Temple and Schur bounds for Cu₄ as a centred triangle

All 4 sites are Cu²⁺ (s = 1/2). H = Σ J Sᵢ·Sⱼ over 6 bonds (model values, cm⁻¹):
J = 20 on 1–2, 1–4
J = −20 on 2–3, 2–4, 3–4
J = 18 on 1–3
Bound E(S), the lowest energy of total spin S, and find the ground state's spin.

Bounds are rounded outwards (lower ones down, upper ones up), and the squared elements w and the terms of Schur's sum are rounded up. Errors and differences come from the printed numbers.

With S(…) summing spins, H is H₀ = −20 S₂·S₄ − 20 S(2,4)·S₃ + 20 S₁·S(2,3,4) plus V = −2 S₁·S₃. If S(2,4) and S(2,3,4) have spins a and b, H₀ has Kambe's levels ε = −20 b(b+1) + 10 S(S+1) + 15. Also −2 S₁·S₃ ≥ −2×(1/2)×(1/2) = −0.5.

By Weyl, a sector's nth level is at least its nth ε − 0.5; ρ is this bound for n = 2. Its first Kambe state has ⟨H⟩ = η ≥ E, where each bond of V adds J × projection factors × the dot product of the groups it joins. V's squared elements w to other states follow from 6j symbols, and only nonzero ones are listed. Temple gives E ≥ η − Σw/(ρ − η) if η < ρ. The Schur complement gives E ≥ L if L < ρ and Σ w/(ε − 0.5 − L) ≤ η − L.

S = 1, 3 multiplets: (a, b) = (1, 3/2) at ε = −40, (0, 1/2) at 20, (1, 1/2) at 20.
  η = −40 − 2×(1/3)×(−5/4) = −235/6, between −39.166667 and −39.166666, and ρ = 19.5.
  To (1, 1/2) at 20: w = 2²×2/9 < 0.88889
  Temple: E ≥ −39.166667 − 0.88889/58.666666 ≥ −39.18182.
  Schur: L = −39.18182 works, as 0.88889/58.68182 ≤ 0.015148 ≤ 0.015153.

S = 2, 1 multiplet: (a, b) = (1, 3/2) at ε = 0.
  η = 0 − 2×(1/3)×(3/4) = −0.5, which is E.

S = 0, 2 multiplets: (a, b) = (0, 1/2) at ε = 0, (1, 1/2) at 0.
  η = 0 − 2×(−3/4) = 1.5. The lowest ε is degenerate, so Weyl's E ≥ −0.5 stands.

Diagonalization certifies −39.18165 ≤ E(1) ≤ −39.18164. Errors from that upper end, relative to η − E ≈ −39.166666 + 39.18164 = 0.014974, with Schur and Ritz keeping the lowest Kambe states exactly:
  Weyl: ≥ −40.5 (8804%)
  Temple: ≥ −39.18182 (1.2%)
  1 state: ≥ −39.18182 (1.2%), ≤ −39.166666 (100%)

So S = 1 is lowest, by between −0.5 + 39.18164 = 38.68164 and −0.5 + 39.18165 = 38.68165 cm⁻¹.